Casimir bounds for Cr₅ as an edge-capped cubane

All 5 sites are Cr³⁺ (s = 3/2). H = Σ J Sᵢ·Sⱼ over 8 bonds (model values, cm⁻¹):
J = 12 on 1–3, 1–4, 2–3, 2–4
J = 10 on 1–5, 2–5
J = 6 on 1–2, 3–4
Bound E₀, the lowest of its 1024 energies, by splitting H into solvable pieces.

Bounds are rounded outwards (lower ones down, upper ones up). Gaps, the slack and its shares come from the printed numbers.

If H is a sum of pieces, E₀ is at least the sum of their lowest eigenvalues. S(A) sums the spins on the sites A, so S(A)² = Σ s(s+1) + 2Σ Sᵢ·Sⱼ. Two such spins of sizes a and b, coupled to c (written a ⊗ b → c), have S(A)·S(B) = [c(c+1) − a(a+1) − b(b+1)]/2. Images are under the 4 symmetries generated by (3 4) and (1 2).

Minimizing each bond, E₀ ≥ −2×6×(3/2)×(3/2 + 1) − 4×12×(3/2)×(3/2 + 1) − 2×10×(3/2)×(3/2 + 1) = −300. That would need S₁·S(2,3,4,5) = −4×3.75 = −15, below its minimum −10.5.

A star is a site with some of its neighbours. A linear program shares the couplings among stars:
  3 S₁·S(2,3,4,5) ≥ −3×(3/2)×(6 + 1) = −31.5; likewise S₂·S(1,3,4,5)
  6 S₁·S(3,4,5) ≥ −6×(3/2)×(9/2 + 1) = −49.5; likewise S₂·S(3,4,5)
  3 S₃·S(1,2,4) ≥ −3×(3/2)×(9/2 + 1) = −24.75; likewise S₄·S(1,2,3)
  S₅·S(1,2) ≥ −(3/2)×(3 + 1) = −6
Pairs in several pieces get their full J: 2×3 = 6 on 1–2, 3–4; 6 + 2×3 = 12 on 1–3; 6 + 3 + 1 = 10 on 1–5 (and pairs equivalent by symmetry). So E₀ ≥ −2×31.5 − 2×49.5 − 2×24.75 − 6 = −217.5. No weights do better: ⟨Sᵢ·Sⱼ⟩ = −2.25 on 1–2; −2.625 on 1–3, 1–4, 2–3, 2–4; −3 on 1–5, 2–5, 3–4 obeys all such inequalities at this energy. But it makes S(1,2,3,4)² = 15 + 2×(−2.25 − 4×2.625 − 3) = −16.5, below its minimum 0.

Adding triangles and tetrahedra:
  6 S₁·S(3,4,5) ≥ −6×(3/2)×(9/2 + 1) = −49.5; likewise S₂·S(3,4,5)
  3 S(1,2,3,4)² ≥ 0
  4 S₅·S(1,2) ≥ −4×(3/2)×(3 + 1) = −24
Pairs in several pieces get their full J: 2×6 = 12 on 1–3; 6 + 4 = 10 on 1–5 (and pairs equivalent by symmetry). Subtract the squares' s(s+1) terms, 12×3.75 = 45. So E₀ ≥ −2×49.5 − 24 − 45 = −168. Bicliques such as S(1,2)·S(3,4,5) gain nothing.

S(A)², S(B)² and S(A)·S(B) commute, so mixed pieces are solvable too, bonded or not:
  10 S(1,2)·S(3,4,5) + 2 S(1,2)² + 2 S(3,4,5)² is least at 3 ⊗ 9/2 → 3/2: 10×(−16.5) + 2×12 + 2×24.75 = −91.5
  S(1,2,3,4)² ≥ 0
  −4 S₃·S₅ ≥ −4×(3/2)×(3/2) = −9; likewise S₄·S₅
Pairs in several pieces get their full J: 4 + 2 = 6 on 1–2, 3–4; 10 + 2 = 12 on 1–3; 4 − 4 = 0 on 3–5 (and pairs equivalent by symmetry). Subtract the squares' s(s+1) terms, 14×3.75 = 52.5. So E₀ ≥ −91.5 − 2×9 − 52.5 = −162.

Any state's mean energy bounds E₀ from above. A collinear state with 3, 4, 5 down frustrates 1–2, 3–4 and gives −4×27 − 2×22.5 + 2×13.5 = −126. In a coupled state Sᵢ acts as gᵢS(A) (projection theorem), with g = 1 at first. Joining A to B adds the energy K times the product S(A)·S(B), where K = Σ J gᵢgⱼ over the bonds between them:
  Align S(1,2) to 3: g = 1/2, inner bonds 6×2.25 = 13.5.
  Align S(3,4,5) to 9/2: g = 1/3, inner bonds 6×2.25 = 13.5.
  S(1,2) with S(3,4,5), 3 ⊗ 9/2 → 3/2: product (3.75 − 12 − 24.75)/2 = −16.5, K = 4×12×(1/3)×(1/2) + 2×10×(1/3)×(1/2) = 34/3, energy −187.
So E₀ ≤ 2×13.5 − 187 = −160, with S = 3/2.

method | certified E₀ | relative gap to −160.1027
8 bonds | ≥ −300.00 | 87%
+ 31 stars | ≥ −217.50 | 36%
+ 6 triangles and tetrahedra | ≥ −168.00 | 4.9%
+ 6 bicliques | ≥ −168.00 | 4.9%
4 pieces as above | ≥ −162.00 | 1.2%
SDP, ⟨O†O⟩ ≥ 0 for O linear in the spins (5 moments, <0.1 s) | ≥ −210.01 | 31%
SDP, O quadratic (27 moments, <0.1 s) | ≥ −160.1123 | 0.0060%
collinear | ≤ −126.00 | 21%
coupled | ≤ −160.00 | 0.064%
diagonalization (blocks ≤ 36, <0.1 s) | −160.1028 to −160.1027 | 0

Uncertified ⟨Sᵢ·Sⱼ⟩, averaged over images, in the ground state (coupled state in brackets): 2.25 (2.25) on 1–2, −2.77 (−2.75) on 1–3, −2.70 (−2.75) on 1–5, 2.25 (2.25) on 3–4. The last split's slack, −160.1027 + 162 = 1.8973, divides among its pieces by how far their means in that state (from unrounded correlations) exceed their minima:
piece | mean | minimum | share with images
S(1,2,3,4)² | 1.8 | 0 | 95%
10 S(1,2)·S(3,4,5) + 2 S(1,2)² + 2 S(3,4,5)² | −91.443 | −91.5 | 3%
−4 S₃·S₅ | −8.981 | −9 | 2%

Diagonalization finds S = 3/2 for the ground state. It puts other total spins, led by 1/2, above −141.49, so at least 18.6127 cm⁻¹ higher.